Two-electron density-matrix bounds for nitrogen dioxide (NO₂), (13e, 10o)

The model geometry is C2v, with these bond lengths in Å: each N–O 1.18. Angle: O1–N–O2 135°. H is the Coulomb Hamiltonian of 13 electrons in the 10 natural orbitals of a ²A₁ CASSCF/STO-3G solution, with 5 inner orbitals (3 a₁, 2 b₂) kept full. This finite model is defined by its integrals in double precision, and its lower bounds say nothing about the continuum.

Orbitals (C2v labels; main atomic weights):
1 (a₁): σ(N–O); N 2s 51%, O 2p 46%
2 (a₁): in-plane π(N–O); N 2p 50%, O 2p 50%
3 (b₂): σ(N–O); O 2p 62%, N 2p 38%
4 (b₁): π(N–O); N 2p 54%, O 2p 46%
5 (b₂): nonbonding; O 2p 98%
6 (a₂): nonbonding π; O 2p 100%
7 (a₁): in-plane π*(N–O); O 2p 61%, N 2p 28%
8 (b₁): π*(N–O); O 2p 54%, N 2p 46%
9 (a₁): σ*(N–O); O 2p 41%, N 2s 31%
10 (b₂): σ*(N–O); N 2p 51%, O 2p 35%

The determinant Φ with occupations |2222221000⟩ and unpaired spins up lies at −201.2554 hartree. E is H's lowest doublet eigenvalue, in millihartree (mEh) from there, and −E will be called the correlation energy. How closely does each positivity condition bound E, and what does it forbid?

Energy bounds are rounded outwards (lower ones down, upper ones up). The gaps and percentages that follow come from the printed numbers, and are rounded down where marked ≥.

⟨H⟩ is linear in the one- and two-electron density matrices (the moments), so its minimum under conditions that every state obeys is a lower bound, here certified in interval arithmetic. The minimizing moments are called the optimum. With annihilators a, occupations n = a†a and their total N, ⟨B†B⟩ ≥ 0 for any linear combination B of monomials aa (D), a†a† (Q) or a†a (G). For aaa (T1) or a†aa (T2), the three-electron terms cancel in ⟨B†B + BB†⟩ ≥ 0. With S_z = S = 1/2, the sum rules are ⟨X(N↑ − 7)⟩ = ⟨X(N↓ − 6)⟩ = ⟨XS₊⟩ = 0 for X = 1 or a†a. They fix 21 ↑↑, 42 ↑↓ and 15 ↓↓ electron pairs, and 3, 12 and 6 hole pairs. The 1,936 distinct moments fill blocks of these sizes.
operators | A₁ | A₂ | B₁ | B₂
D, Q, ΔS_z = 0 | 30 | 20 | 22 | 28
D, Q, ΔS_z = ±1 | 10 | 10 | 11 | 14
G, ΔS_z = 0 | 60 | 40 | 44 | 56
G, ΔS_z = ±1 | 30 | 20 | 22 | 28
T1, ΔS_z = ±1/2 | 114 | 111 | 108 | 117
T1, ΔS_z = ±3/2 | 26 | 34 | 30 | 30
T2, ΔS_z = ±1/2 | 382 | 343 | 344 | 381
T2, ΔS_z = ±3/2 | 114 | 111 | 108 | 117

H couples Φ by V = 201 mEh to a function with occupations |2222112100⟩ that lies Δ = 752 above it, so those two alone reach about Δ/2 − √(V² + Δ²/4) = −50. Full CI (3,498 ²A₁ functions) gives a state Ψ with the leading weights |2222221000⟩ 0.866, |2222112100⟩ 0.032, |2222201200⟩ 0.027, |2212211110⟩ 0.0065, |2220221200⟩ 0.0063, |2221112200⟩ 0.0047 and occupations 1.986, 1.981, 1.968, 1.962, 1.943, 1.883, 1.055, 0.157, 0.041, 0.025. Ψ proves E ≤ −218.294 and is numerically exact, so a lower bound's gap to that is its own slack. Among cheaper upper bounds, CISD (151 functions) gives −187, CISDT (750 functions) gives −207.7 and CISDTQ (1,944 functions) gives −216.99, with excitations counted by orbital occupations.

In the ladder, Pauli caps each spin orbital at one electron. An eigenvalue is the least value of a condition's mean square over B with coefficients of norm 1, and the last column has those below −10⁻⁵ of the next two conditions, at each optimum.
conditions | E ≥ | gap | gap over −E | seconds | eigenvalues
D | −17701 | 17482.706 | 8009% | 4.9 | Q −5.5, G −36
D+Pauli | −13985 | 13766.706 | 6306% | 4.7 | Q −1.0, G −11
DQ | −1492 | 1273.706 | 583% | 3.8 | G −1.7, T1 −0.40
DG | −297.9 | 79.606 | 36% | 3.8 | Q −0.11, T1 −0.11
DQG | −247.5 | 29.206 | 13% | 3.7 | T1 −0.0075, T2 −0.015
DQG+T1 | −240.6 | 22.306 | 10% | 7.8 | T2 −0.011
DQG+T2 | −220.143 | 1.849 | 0.85% | 53 | –
DQG+T1+T2 | −220.143 | 1.849 | 0.85% | 61 | –

D alone lets orbital 3 [σ(N–O)] hold 5.86 electrons, and Pauli closes 21% of the D gap.

The D+Pauli optimum violates Q, for example on orbital 6 [nonbonding π]. For B = a†₆↑a†₆↓, B†B = (1−n₆↑)(1−n₆↓) = 1 − n₆↑ − n₆↓ + n₆↑n₆↓ has the mean 0.032 in Ψ, but −0.974 in that optimum. In all, Q closes 91% of the D+Pauli gap. Imposing this inequality alone gains next to nothing.

The DQ optimum violates G, for example on orbitals 7 [in-plane π*(N–O)], 8 [π*(N–O)] and 9 [σ*(N–O)]. Take B₁ = a†₈↓a₇↓ and B₂ = a†₈↓a₉↓.
rounded mean of | Ψ | DQ
B₁†B₁ = n₇↓(1−n₈↓) = n₇↓ − n₇↓n₈↓ | 0.038 | 0.355
B₂†B₂ = (1−n₈↓)n₉↓ = n₉↓ − n₈↓n₉↓ | 0.014 | −0.002
B₁†B₂ = (1 − n₈↓)a†₇↓a₉↓ | 0.006 | −0.220
The last column's −0.002 for B₂ is already impossible, and the cross term makes it worse. For B = B₁ + 2B₂, ⟨B†B⟩ = 0.355 − 4×0.002 − 4×0.220 = −0.533, against 0.118 in Ψ. In all, G closes 98% of the DQ gap. Imposing this 2×2 block alone gives E ≥ −1490, or 0.2% of the gain from G. All of G on these 3 orbitals gives E ≥ −1489, or 0.2% of that gain.

The DG optimum violates Q, for example on orbitals 5 [nonbonding] and 6 [nonbonding π]. For B = a†₅↓a†₆↓, B†B = (1−n₅↓)(1−n₆↓) = 1 − n₅↓ − n₆↓ + n₅↓n₆↓ has the mean 0.018 in Ψ, but −0.036 in that optimum. In all, Q closes 63% of the DG gap. Imposing this inequality alone gives E ≥ −297.5, or 0.8% of the gain from Q. All of Q on these 2 orbitals gives E ≥ −297.5, or 0.8% of that gain.

The DQG optimum violates T1, for example on orbitals 3 [σ(N–O)], 5 [nonbonding], 7 [in-plane π*(N–O)] and 9, 10 [σ*(N–O)]. Take B₁ = a₁₀↓a₉↓a₅↓ and B₂ = a₁₀↓a₇↓a₃↓ (braces are anticommutators).
rounded mean of | Ψ | DQG
{B₁†, B₁} = n₅↓n₉↓n₁₀↓ + (1−n₅↓)(1−n₉↓)(1−n₁₀↓) = 1 − n₅↓ − n₉↓ − n₁₀↓ + n₅↓n₉↓ + n₅↓n₁₀↓ + n₉↓n₁₀↓ | 0.0432 | 0.0541
{B₂†, B₂} = n₃↓n₇↓n₁₀↓ + (1−n₃↓)(1−n₇↓)(1−n₁₀↓) | 0.0062 | 0.0028
{B₁†, B₂} = [n₁₀↓ + (1−n₁₀↓)]a†₅↓a†₉↓a₇↓a₃↓ = a†₅↓a†₉↓a₇↓a₃↓ | 0.0145 | 0.0169
In the last column the cross term's size exceeds the Cauchy–Schwarz limit √(0.0541×0.0028) = 0.0123. For B = B₁ − 3B₂, ⟨B†B + BB†⟩ = 0.0541 + 9×0.0028 − 6×0.0169 = −0.0221, against 0.0120 in Ψ. In all, T1 closes 24% of the DQG gap. Imposing this 2×2 block alone gains next to nothing. All of T1 on these 5 orbitals gives E ≥ −247.1, or 5.8% of the gain from T1.

The DQG optimum violates T2, for example on orbitals 3 [σ(N–O)], 4 [π(N–O)], 6 [nonbonding π], 8 [π*(N–O)] and 10 [σ*(N–O)]. Take B₁ = a†₁₀↓a₆↑a₄↑ and B₂ = a†₃↓a₈↑a₆↑.
rounded mean of | Ψ | DQG
{B₁†, B₁} = n₄↑n₆↑(1−n₁₀↓) + (1−n₄↑)(1−n₆↑)n₁₀↓ = n₁₀↓ + n₄↑n₆↑ − n₄↑n₁₀↓ − n₆↑n₁₀↓ | 0.9123 | 0.8967
{B₂†, B₂} = (1−n₃↓)n₆↑n₈↑ + n₃↓(1−n₆↑)(1−n₈↑) | 0.0024 | 0.0009
{B₁†, B₂} = −[n₆↑ + (1−n₆↑)]a†₃↓a†₄↑a₁₀↓a₈↑ = −a†₃↓a†₄↑a₁₀↓a₈↑ | 0.0364 | 0.0464
In the last column the cross term's size exceeds the Cauchy–Schwarz limit √(0.8967×0.0009) = 0.0284. For B = B₁ − 13B₂, ⟨B†B + BB†⟩ = 0.8967 + 169×0.0009 − 26×0.0464 = −0.1576, against 0.3715 in Ψ. In all, T2 closes 94% of the DQG gap. Imposing this 2×2 block alone gains next to nothing. All of T2 on these 5 orbitals gives E ≥ −247.3, or 0.7% of the gain from T2.

The DQG+T1 optimum violates T2, for example on orbitals 4 [π(N–O)], 5 [nonbonding], 6 [nonbonding π], 7 [in-plane π*(N–O)] and 8 [π*(N–O)]. Take B₁ = a†₅↑a₈↓a₇↓, B₂ = a†₆↑a₈↓a₄↓, B₃ = a†₅↑a₆↓a₅↓ and B₄ = a†₄↑a₈↓a₆↓, with {B₂†, B₃} = 0.
rounded mean of | Ψ | DQG+T1
{B₁†, B₁} = (1−n₅↑)n₇↓n₈↓ + n₅↑(1−n₇↓)(1−n₈↓) = n₅↑ − n₅↑n₇↓ − n₅↑n₈↓ + n₇↓n₈↓ | 0.8872 | 0.8682
{B₂†, B₂} = n₄↓(1−n₆↑)n₈↓ + (1−n₄↓)n₆↑(1−n₈↓) | 0.0331 | 0.0356
{B₃†, B₃} = (1−n₅↑)n₅↓n₆↓ + n₅↑(1−n₅↓)(1−n₆↓) | 0.0190 | 0.0176
{B₄†, B₄} = (1−n₄↑)n₆↓n₈↓ + n₄↑(1−n₆↓)(1−n₈↓) | 0.0086 | 0.0094
{B₁†, B₂} = [n₈↓ + (1−n₈↓)]a†₆↑a†₇↓a₅↑a₄↓ = a†₆↑a†₇↓a₅↑a₄↓ | 0.0001 | 0.0021
{B₁†, B₃} = [(1−n₅↑) + n₅↑]a†₇↓a†₈↓a₆↓a₅↓ = a†₇↓a†₈↓a₆↓a₅↓ | 0.1069 | 0.1136
{B₁†, B₄} = −[n₈↓ + (1−n₈↓)]a†₄↑a†₇↓a₆↓a₅↑ = −a†₄↑a†₇↓a₆↓a₅↑ | 0.0007 | 0.0013
{B₂†, B₄} = −[n₈↓ + (1−n₈↓)]a†₄↑a†₄↓a₆↓a₆↑ = −a†₄↑a†₄↓a₆↓a₆↑ | −0.0129 | −0.0161
{B₃†, B₄} = [n₆↓ + (1−n₆↓)]a†₄↑a†₅↓a₈↓a₅↑ = a†₄↑a†₅↓a₈↓a₅↑ | −0.0013 | −0.0034
For B = B₁ − 3B₂ − 7B₃ − 7B₄, the last column gives ⟨B†B + BB†⟩ = 0.8682 + 9×0.0356 + 49×0.0176 + 49×0.0094 − 6×0.0021 − 14×0.1136 − 14×0.0013 − 42×0.0161 − 98×0.0034 = −0.1190, against 0.3613 in Ψ. In all, T2 closes 92% of the DQG+T1 gap. Imposing this 4×4 block alone gains next to nothing. All of T2 on these 5 orbitals gains next to nothing.

The optima's moments, here and above, are uncertified. In this selection, n with no arrow counts both spins, and S is an orbital's spin.
rounded mean of | Ψ | DQG+T1+T2 | DQG+T1 | DQG | DQ
n₁ | 1.986 | 1.985 | 1.982 | 1.979 | 1.885
n₂ | 1.981 | 1.981 | 1.976 | 1.975 | 1.787
n₃ | 1.968 | 1.967 | 1.966 | 1.964 | 1.684
n₄ | 1.962 | 1.960 | 1.955 | 1.954 | 1.782
n₅ | 1.943 | 1.941 | 1.927 | 1.928 | 1.353
n₆ | 1.883 | 1.880 | 1.863 | 1.862 | 1.408
n₇ | 1.055 | 1.056 | 1.062 | 1.061 | 1.188
n₈ | 0.157 | 0.161 | 0.189 | 0.195 | 0.775
n₉ | 0.041 | 0.042 | 0.049 | 0.047 | 0.703
n₁₀ | 0.025 | 0.026 | 0.031 | 0.034 | 0.436
a†₈↑a†₈↓a₆↓a₆↑ | −0.158 | −0.158 | −0.173 | −0.174 | −0.346
a†₈↑a†₈↓a₄↓a₄↑ | −0.076 | −0.077 | −0.081 | −0.080 | −0.087
a†₁₀↑a†₁₀↓a₃↓a₃↑ | −0.037 | −0.037 | −0.043 | −0.050 | −0.108
S₆·S₈ | −0.034 | −0.034 | −0.035 | −0.033 | 0.015
S₄·S₈ | −0.011 | −0.010 | −0.009 | −0.009 | −0.040

So −220.143 ≤ E ≤ −218.294. CISD provably holds at least 187/247.5 ≥ 75.5% of the correlation energy by DQG, and 187/220.143 ≥ 84.9% by DQG+T1+T2.